Bounds on He₂H₃⁵⁺ (regular pentagon, R = 1.5 bohr) carried over from other molecules

Two electrons move in the continuum around fixed nuclei: He(1), He(2), H(1), H(2) and H(3) go round a regular pentagon of side R, where R = 1.5. In atomic units Ĥ = h₁ + h₂ + 1/r₁₂, with h = −∇²/2 − 2/r_He(1) − 2/r_He(2) − 1/r_H(1) − 1/r_H(2) − 1/r_H(3). Energies omit the nuclear repulsion, 2·1/1.5 + 2·2/1.5 + 4/1.5 + 1/2.427 + 4·2/2.427 ≈ 10.375. The point group is C2v, with He(1) at (0, 0.75, −0.74), H(1) at (0, −1.21, 0.69) and H(2) at (0, 0, 1.57) and the others placed by symmetry. How well do certified results for other charges and sizes bound the energy E of its lowest singlet and triplet, with no new integral?

Bounds are rounded outwards (lower ones down, upper ones up), with L/κ and its weighted sum rounded down and the cost of missing charge up. Percentages come from the printed numbers.

Let another molecule have the certified lower bound L, and fit on some of these centres when enlarged κ times. Scaling gives κT − ΣZ/r + 1/r₁₂ ≥ L/κ with its charges Z, where T is the kinetic energy. Averaging over equivalent placings shares those charges out. From a library of solved molecules of comparable charge and size, a linear program picks some, with weights w that use no more repulsion than Ĥ has (Σw ≤ 1), and leave a share t = 1 − Σwκ ≥ 0 of T. If charges totalling z are missing once w is rounded down, they and tT are bounded like a hydrogenic atom, which costs z²/t for singlets and 5z²/(8t) for triplets. Then E is at least Σ wL/κ less that cost. Each row names a molecule, its charges and the centres that it is put on, and κ is the first two centres' distance here over that in the molecule (rounded up if irrational). The linear program is run with molecules of up to two, four and then five centres, and a run is left out if it closes under a tenth of the remaining gap to the direct upper bound below.

singlets of diatomics | L | κ | Z at He(1) | Z at H(1) | Z at H(2) | L/κ | w
Li₂⁴⁺ (3, 3) on He(1), H(1) | −10.670 | 2.427051/3 ≈ 0.80902 | 1.5 | 1.5 | 0 | −13.189 | 0.666
Li₂⁴⁺ (3, 3) on He(1), H(2) | −10.670 | 2.427051/3 ≈ 0.80902 | 1.5 | 0 | 3 | −13.189 | 0.083
B₂⁸⁺ (5, 5) on He(1), H(2) | −32.327 | 2.427051/1.25 ≈ 1.94165 | 2.5 | 0 | 5 | −16.650 | 0.084
B₂⁸⁺ (5, 5) on He(1), He(2) | −34.558 | 1.5/1 = 1.5 | 5 | 0 | 0 | −23.039 | 0.1
B₂⁸⁺ (5, 5) on He(1), H(2) | −29.508 | 2.427051/2 ≈ 1.21353 | 2.5 | 0 | 5 | −24.316 | 0.065
weighted sum |  | 0.99793403 | 1.996 | 0.999 | 0.994 | −15.1617 | 0.998

With z = 2·0.004 + 2·0.001 + 0.006 and t = 0.00206597, E ≥ −15.1617 − 0.1240 = −15.2857.

singlets of up to five centres | L | κ | Z at He(1) | Z at H(1) | Z at H(2) | L/κ | w
Li₂⁴⁺ (3, 3) on He(1), He(2) | −13.512 | 1.5/1.25 = 1.2 | 3 | 0 | 0 | −11.260 | 0.12
Be₂⁶⁺ (4, 4) on He(1), He(2) | −26.344 | 1.5/0.8 = 1.875 | 4 | 0 | 0 | −14.051 | 0.16
H₅³⁺ (1, 1, 1, 1, 1) on He(1), He(2), H(1), H(2), H(3) | −3.217 | 1.5/3 = 0.5 | 1 | 1 | 1 | −6.434 | 0.44
He₅⁸⁺ (2, 2, 2, 2, 2) on He(1), He(2), H(1), H(2), H(3) | −15.520 | 1.5/1.25 = 1.2 | 2 | 2 | 2 | −12.934 | 0.28
weighted sum |  | 1 | 2 | 1 | 1 | −10.0519 | 1

No charge is missing, so E ≥ −10.0519. From above, the library's best singlet trial function for this shape, that of HeH₄⁴⁺ (2, 1, 1, 1, 1) on He(1), He(2), H(1), H(2), H(3), with κ = 0.75, has T ≤ 2.635, 1/r₁₂ ≤ 0.796 and Σ1/r ≥ 3.011 at He(1), 1.121 at He(2)/H(3) and 0.740 at H(1)/H(2), so E ≤ 2.635/0.75² + (0.796 − 2·3.011 − 3·1.121 − 2·0.740)/0.75 ≤ −8.740.

triplets of diatomics | L | κ | Z at He(1) | Z at H(1) | Z at H(2) | L/κ | w
Li₂⁴⁺ (3, 3) on He(1), H(1) | −10.670 | 2.427051/3 ≈ 0.80902 | 1.5 | 1.5 | 0 | −13.189 | 0.442
Li₂⁴⁺ (3, 3) on He(1), H(2) | −10.670 | 2.427051/3 ≈ 0.80902 | 1.5 | 0 | 3 | −13.189 | 0.333
B₂⁸⁺ (5, 5) on He(1), He(2) | −34.001 | 1.5/1 = 1.5 | 5 | 0 | 0 | −22.668 | 0.089
B₂⁸⁺ (5, 5) on He(1), H(1) | −29.508 | 2.427051/2 ≈ 1.21353 | 2.5 | 2.5 | 0 | −24.316 | 0.032
CB⁹⁺ (6, 5) on He(1), H(1) | −38.546 | 2.427051/1.25 ≈ 1.94165 | 3 | 2.5 | 0 | −19.853 | 0.102
weighted sum |  | 0.99737176 | 1.9935 | 0.998 | 0.999 | −15.0421 | 0.998

With z = 2·0.0065 + 2·0.002 + 0.001 and t = 0.00262824, E ≥ −15.0421 − 0.0771 = −15.1192.

triplets of up to five centres | L | κ | Z at He(1) | Z at H(1) | Z at H(2) | L/κ | w
Be₂⁶⁺ (4, 4) on He(1), He(2) | −24.146 | 1.5/0.8 = 1.875 | 4 | 0 | 0 | −12.878 | 4/49
CB⁹⁺ (6, 5) on He(1), He(2) | −46.157 | 1.5/0.6 = 2.5 | 5.5 | 0 | 0 | −18.463 | 6/49
H₅³⁺ (1, 1, 1, 1, 1) on He(1), He(2), H(1), H(2), H(3) | −3.121 | 1.5/3 = 0.5 | 1 | 1 | 1 | −6.242 | 29/49
He₅⁸⁺ (2, 2, 2, 2, 2) on He(1), He(2), H(1), H(2), H(3) | −14.732 | 1.5/1.25 = 1.2 | 2 | 2 | 2 | −12.277 | 10/49
weighted sum |  | 1 | 2 | 1 | 1 | −9.5118 | 1

No charge is missing, so E ≥ −9.5118. From above, the library's best triplet trial function for this shape, that of HeH₄⁴⁺ (2, 1, 1, 1, 1) on He(1), He(2), H(1), H(2), H(3), with κ = 0.75, has T ≤ 2.716, 1/r₁₂ ≤ 0.391 and Σ1/r ≥ 2.410 at He(1), 1.038 at He(2)/H(3) and 1.083 at H(1)/H(2), so E ≤ 2.716/0.75² + (0.391 − 2·2.410 − 3·1.038 − 2·1.083)/0.75 ≤ −8.116.

Solving this system directly shows the losses. In brackets is each bound's distance from the direct upper bound, relative to the ionization energy (the ion's ground energy, from a separate trial function, less this level's upper bound: −5.190 + 9.457 = 4.267 for ¹A₁, −5.190 + 8.919 = 3.729 for ³B₂):

spin | direct enclosure | direct, without electron repulsion | carried lower bounds | carried upper bound
singlet | [−9.4577149, −9.4576552] | −10.384 (22%) | −15.2857 (137%), −10.0519 (14%) | −8.740 (17%)
triplet | [−8.9196673, −8.9196265] | −9.544 (17%) | −15.1192 (166%), −9.5118 (16%) | −8.116 (22%)